Weighted clusters for the spin-1/2 J–Q model on an eight-coordinated tetragonal net, J = (1, 1, 1), Q = 5

Spins 1/2 sit on an infinite eight-coordinated tetragonal net. Its 3D cell has four sites (A1 to A4), and A1(1,0,0) is A1 shifted by (1,0,0) cells. Each cell's 16 bonds form three symmetry classes:
class 1, J₁ = 1: A1–A1(1,0,0), A2–A2(0,1,0), A3–A3(1,0,0), A4–A4(0,1,0) (making chains)
class 2, J₂ = 1: A1–A2, A1–A2(−1,1,0), A1–A2(−1,0,−1), A1–A2(0,1,−1), A3–A4, A3–A4(−1,1,0), A3–A4(−1,0,1), A3–A4(0,1,1) (making separate nets)
class 3, J₃ = 1: A1–A4(−1,0,0), A1–A4(0,1,0), A2–A3, A2–A3(1,−1,0) (making chains)
H = Σ J Sᵢ·Sⱼ − Q Σ R counts each bond once, with Q = 5 and ħ = 1. Each cell has a term R on the rings A1–A2(−1,1,0)–A3–A2, A1–A2(0,1,−1)–A1(1,1,0)–A4(0,1,0), A1–A4(−1,0,0)–A3(0,0,−1)–A4(0,1,0) and A2–A3–A4–A3(1,−1,0). On a ring 1–2–3–4, R = Π₁₂Π₃₄ + Π₁₄Π₂₃, with the singlet projector Πᵢⱼ = 1/4 − Sᵢ·Sⱼ. Bound the ground-state energy per site, e.

Bounds are rounded outwards (lower ones down, upper ones up). Unless stated otherwise, gaps and percentages come from the printed numbers.

Let c₁, c₂, c₃ be the means of ⟨S·S⟩ over each class and r that of ⟨R⟩ over the rings. Then e = c₁ + 2c₂ + c₃ − 5r. One bond has S·S = −3/4, 1/4 at total spin 0, 1, with levels −0.75, 0.25. R lies between 0 and 3/2. Term by term, e ≥ −4 × 0.75 − 7.5 = −10.5000.

Any state bounds e from above. These repeat a unit along the given cell vectors, perhaps with commuting or disjoint gates on top, so that interval arithmetic can evaluate them on the infinite lattice.
optimized unit | repeated by | e ≤
four unentangled spins | (1,0,0) (0,1,0) (0,0,1) | −3 + 10⁻⁶
one 16-site cluster | (2,−2,0) (1,1,0) (0,0,1) | −3.5618
one 16-site cluster joined by four 4-site gates | (1,1,−1) (1,0,1) (0,2,0) | −3.8210

For Anderson's cluster bound, spread one cell's total couplings, 4 for c₁, 8 for c₂, 4 for c₃ and −20 for r, over the matching terms in a cluster, to make an operator W. Averaged over its symmetry copies, ⟨W⟩ = 4e in the ground state, so e ≥ λ/4 for its lowest eigenvalue λ. The weights can be tuned, and other terms added with weights that cancel over equivalent places, since neither changes that average. These are six of 48 clusters tried with tuned weights, each the best trade-off of bound and simplicity in its size range, except IV, picked as a weaker contrast:
I, a class-2 bond with five of its 14 neighbours: A1, A2, A1(1,0,0), A2(0,1,0), A3, A2(−1,1,0), A4(−1,0,0)
II, A1 with six of its eight neighbours and two further sites: A1, A2, A2(−1,1,0), A3, A4(−1,0,0), A4(0,1,0), A3(0,0,−1), A1(1,0,0), A1(−1,0,0)
III, A1 with its eight neighbours and two further sites: A1, A2, A2(−1,1,0), A3, A4(−1,0,0), A4(0,1,0), A3(0,0,−1), A1(1,0,0), A1(−1,0,0), A2(−1,0,−1), A2(0,1,−1)
IV, a square with eight of its 24 neighbours: A1, A1(1,0,0), A4, A4(0,1,0), A2(0,0,−1), A3(0,0,−1), A2(0,1,−1), A3(1,0,−1), A1(0,−1,0), A4(−1,0,0), A1(1,1,0), A4(1,1,0)
V, A1 with its eight neighbours and four further sites: A1, A2, A2(−1,1,0), A3, A4(−1,0,0), A4(0,1,0), A3(0,0,−1), A1(1,0,0), A1(−1,0,0), A2(−1,0,−1), A2(0,1,−1), A2(0,0,−1), A2(−1,1,−1)
VI, a square with twelve of its 24 neighbours: A1, A1(1,0,0), A4, A4(0,1,0), A2(0,0,−1), A3(0,0,−1), A2(0,1,−1), A3(1,0,−1), A2, A3, A2(0,1,0), A3(1,0,0), A1(0,−1,0), A4(−1,0,0), A1(1,1,0), A4(1,1,0)

The table has certified lower bounds on e, with the number of free weights in brackets. The gap is from a row's best bound to the best trial state's energy, relative to 3.1960, that state's depth below the infinite-temperature energy −0.625.
cluster | sites | bonds by class | equal weights | tuned weights | added pair terms | added four-site terms | gap | seconds
I | 7 | 2+3+3 | −9.0211 | −6.9713 (5) | −6.8707 (8) | −6.8704 (9) | 95% | 0.1
II | 9 | 2+4+4 | −6.9875 | −5.8573 (3) | −5.7232 (8) | −5.7232 (10) | 60% | 0.2
III | 11 | 2+6+4 | −6.7818 | −5.2147 (4) | −4.9442 (12) | −4.9436 (14) | 35% | 1
IV | 12 | 4+8+8 | −7.9262 | −6.4022 (4) | −6.2116 (6) | −6.1849 (10) | 74% | 0.8
V | 13 | 4+8+6 | −6.8865 | −5.1493 (7) | −4.9358 (21) | not run | 35% | 6
VI | 16 | 6+12+10 | −7.8421 | −5.6435 (7) | −5.4448 (15) | not run | 51% | 32
On V, tuned weights close 57% of the gap from −6.8865 and added pair terms 7.0%. The 11 sites of III beat the 12 of IV by 1.2413.

Number the sites of V from 1 to 13. Each row's terms share its weight evenly.
for | terms | equal weight | mean in a ground state of that W | tuned weight
c₁ | 1–8, 1–9 | 2 | −0.086 | 2.9
c₁ | 10–13, 11–12 | 2 | −0.498 | 1.1
c₂ | 1–2, 1–3 | 2 | −0.340 | 0
c₂ | 1–10, 1–11 | 2 | −0.086 | 16.27
c₂ | 5–7, 6–7 | 2 | −0.499 | −8.86
c₂ | 8–12, 9–13 | 2 | −0.498 | 0.59
c₃ | 1–5, 1–6 | 4/3 | −0.327 | 10.5
c₃ | 2–4, 3–4 | 4/3 | −0.500 | −10.95
c₃ | 7–12, 7–13 | 4/3 | 0.014 | 4.45
r | 1–3–4–2 | −10 | 1.136 | −10.44
r | 1–5–7–6 | −10 | 1.109 | −9.56
Equal weights let c₂ be −0.499 on 5–7 but −0.086 on the equivalent 1–10. Tuning gives these two terms the weights −4.4 and 8.1, and both means become −0.263 in a mixture of the tuned W's lowest states. For total Sᶻ = 1/2, 3/2, 5/2, 7/2, 9/2, W's lowest levels are −20.5975, −20.5975, −20.5975, −20.5936, −20.4382, and no other sector goes below the least of them. With these rounded weights, interval Cholesky factorization proves W ≥ −20.5976, so e ≥ −5.1494. The table's −5.1493 comes from a separate certificate, with the weights tuned to seven decimals.

That optimum still tells apart operators that the lattice makes equivalent. Added terms equalize the sets (a), (b) and (c) in turn, each the best of up to four tried, using six of the 14 further free weights.
set | added terms | mean just before its turn | weight
(a) | S·S on 1–12, 1–13 | 0.054 | −0.15
(a) | S·S on 2–8, 3–9 | 0.161 | 0.16
(a) | S·S on 4–5, 4–6 | −0.164 | −1.32
(a) | S·S on 8–11, 9–10 | 0.234 | 1.31
(b) | S·S on 1–4 | 0.086 | −1.45
(b) | S·S on 1–7 | 0.100 | −4.18
(b) | S·S on 5–10, 6–11 | 0.195 | 5.63
(c) | S·S on 5–9, 6–8 | 0.120 | 0.96
(c) | S·S on 7–10, 7–11 | −0.030 | −0.96
The eleven earlier weights are now 3.97, 0.03, −0.09, 19.9, −11.96, 0.15, 15, −11.57, 0.57, −11.8, −8.2. With this rounding, W ≥ −19.7743, so e ≥ −4.9436, a gain of 0.2058. With unrounded weights, the three steps bring 36%, 53% and 11% of the gain. The table's −4.9358 comes from a separate certificate, with all 21 free weights tuned to seven decimals.

The best lower bound is the table's entry for V with added pair terms, whose certificate isn't printed. So −4.9358 ≤ e ≤ −3.8210, which is 0.8210 to 1.9358 below the unentangled state's −3. Diagonalizing 20 sites with periods (2,−1,0) (1,2,0) (0,0,1) gives an uncertified −4.3442.
uncertified mean | optimum of cluster V | best trial state | difference × coefficient in e
c₁ | −0.0600 | 0.1712 | 0.2312
c₂ | −0.2388 | −0.2319 | 0.0138
c₃ | −0.3205 | −0.3532 | −0.0327
r | 0.8155 | 0.6351 | 0.9020
The last column adds up to 1.1143, which differs from cluster V's gap of 1.1148 owing to rounding.

Retuning cluster V, without added terms, at other values of Q gives these bounds, beside its uncertified means:
Q | e ≥ | c₁ | c₂ | c₃ | r
2 | −2.6882 | −0.18 | −0.28 | −0.34 | 0.81
3 | −3.5026 | −0.16 | −0.27 | −0.34 | 0.82
4 | −4.3239 | −0.15 | −0.27 | −0.34 | 0.82
6 | −5.9771 | −0.14 | −0.26 | −0.35 | 0.83
7 | −6.8065 | −0.14 | −0.26 | −0.35 | 0.83
9 | −8.4682 | −0.13 | −0.25 | −0.35 | 0.83
Used as a trial state at another Q, the original ground state has energy e + (−r)(Q − 5), which can't be below that row's bound. Since e ≤ −3.8210, Q = 9 gives r ≤ (−8.4682 + 3.8210)/(−4) ≤ 1.162 and Q = 2 gives r ≥ (−2.6882 + 3.8210)/3 ≥ 0.377.